Ten impenetrable particles of unequal masses

Point particles of masses 1, 1, 1, 4, 6, 1, 1, 4, 6 and 6 keep that order in a hard box of length 1. H = −Σ(1/mᵢ)∂ᵢ², and ψ vanishes at every contact, so this is a billiard in a 10-simplex. Bound its ground energy E, in units of π².

Bounds are rounded outwards (lower ones down, upper ones up). Percentages come from the printed bounds.

Equal masses m are free fermions with E = 385/m, and adding mass lowers E, so 385/6 ≤ E ≤ 385.

Let s₀, …, s₁₀ be the gaps. Their product φ is positive, and its local energy Hφ/φ, whose minimum is a lower bound (Barta), is 2/(s₀s₁) + 2/(s₁s₂) + 2/(s₂s₃) + 1/(2s₃s₄) + 1/(3s₄s₅) + 2/(s₅s₆) + 2/(s₆s₇) + 1/(2s₇s₈) + 1/(3s₈s₉) + 1/(3s₉s₁₀). Apply AM–GM with the weights (8, 5, 7, 3, 3, 7, 6, 3, 3, 4)/49. The resulting monomial is least at s = (8, 13, 12, 10, 6, 10, 13, 9, 6, 7, 4)/98, so π²E ≥ 8×49³/(4⁴·5⁵·6¹⁸·7²¹·8¹⁶·9⁹·10²⁰·12¹⁸·13²⁶·18⁶·24⁴)^(1/49), or E ≥ 119.8.

Dropping the kinetic energy of every (k + 1)-th particle turns it into a wall that may stand anywhere. A block between walls costs e/length², and by Hölder the blocks together cost at least (Σ∛e)³. Unequal blocks are triangles and tetrahedra, certified by finite elements. Their e and all cube roots are rounded down.

k | frozen particles | blocks' masses and e | cost
1 | 1, 3, 5, 7, 9 | (1) 1; (4) 1/4; (1) 1; (4) 1/4; (6) 1/6 | (1 + 0.629 + 1 + 0.629 + 0.550)³ ≥ 55.21
1 | 2, 4, 6, 8, 10 | (1) 1; (1) 1; (6) 1/6; (1) 1; (6) 1/6 | (1 + 1 + 0.550 + 1 + 0.550)³ ≥ 68.92
2 | 1, 4, 7, 10 | (1, 1) 5; (6, 1) 2.475; (4, 6) 1.031 | (1.709 + 1.352 + 1.010)³ ≥ 67.46
2 | 2, 5, 8 | (1) 1; (1, 4) 2.812; (1, 1) 5; (6, 6) 5/6 | (1 + 1.411 + 1.709 + 0.941)³ ≥ 129.6
2 | 3, 6, 9 | (1, 1) 5; (4, 6) 1.031; (1, 4) 2.812; (6) 1/6 | (1.709 + 1.010 + 1.411 + 0.550)³ ≥ 102.5
3 | 1, 5, 9 | (1, 1, 4) 9.474; (1, 1, 4) 9.474; (6) 1/6 | (2.115 + 2.115 + 0.550)³ ≥ 109.2
3 | 2, 6, 10 | (1) 1; (1, 4, 6) 5.678; (1, 4, 6) 5.678 | (1 + 1.784 + 1.784)³ ≥ 95.31
3 | 3, 7 | (1, 1) 5; (4, 6, 1) 5.857; (4, 6, 6) 2.713 | (1.709 + 1.802 + 1.394)³ ≥ 118.0
3 | 4, 8 | (1, 1, 1) 14; (6, 1, 1) 8.718; (6, 6) 5/6 | (2.410 + 2.058 + 0.941)³ ≥ 158.2

Each particle moves in k of its k + 1 rows, so E ≥ 55.21 + 68.92 ≥ 124.1, E ≥ (67.46 + 129.6 + 102.5)/2 ≥ 149.7 and E ≥ (109.2 + 95.31 + 118.0 + 158.2)/3 ≥ 160.2. From above, try Πsᵃ, with a power a for each gap.

gap | adjacent Σ1/m | a | Σ(1/m)/(2a − 1) | mean s
s₀ | 1 | 3/2 | 1/2 | 4/41.5 = 0.096
s₁ | 1 + 1 = 2 | 7/4 | 4/5 | 4.5/41.5 = 0.108
s₂ | 1 + 1 = 2 | 7/4 | 4/5 | 4.5/41.5 = 0.108
s₃ | 1 + 1/4 = 5/4 | 3/2 | 5/8 | 4/41.5 = 0.096
s₄ | 1/4 + 1/6 = 5/12 | 1 | 5/12 | 3/41.5 = 0.072
s₅ | 1/6 + 1 = 7/6 | 3/2 | 7/12 | 4/41.5 = 0.096
s₆ | 1 + 1 = 2 | 7/4 | 4/5 | 4.5/41.5 = 0.108
s₇ | 1 + 1/4 = 5/4 | 3/2 | 5/8 | 4/41.5 = 0.096
s₈ | 1/4 + 1/6 = 5/12 | 1 | 5/12 | 3/41.5 = 0.072
s₉ | 1/6 + 1/6 = 1/3 | 1 | 1/3 | 3/41.5 = 0.072
s₁₀ | 1/6 | 1 | 1/6 | 3/41.5 = 0.072

With Σ(2a + 1) = 41.5 and the fourth column's sum, Dirichlet's integral gives π²E ≤ 40.5×39.5×(91/15)/4. A polynomial factor improves on it:

degree | terms | E ≤ | excess over 160.2 | time
0 | 1 | 245.9 | 53% | 8 ms
1 | 11 | 238.9 | 49% | 9 ms
2 | 66 | 221.6 | 38% | 20 ms
3 | 286 | 214.8 | 34% | 0.2 s

So 160.2 ≤ E ≤ 214.8, where the lower bound is that of k = 3. The last trial state has the mean gaps (0.093, 0.116, 0.117, 0.100, 0.071, 0.097, 0.116, 0.099, 0.070, 0.066, 0.055).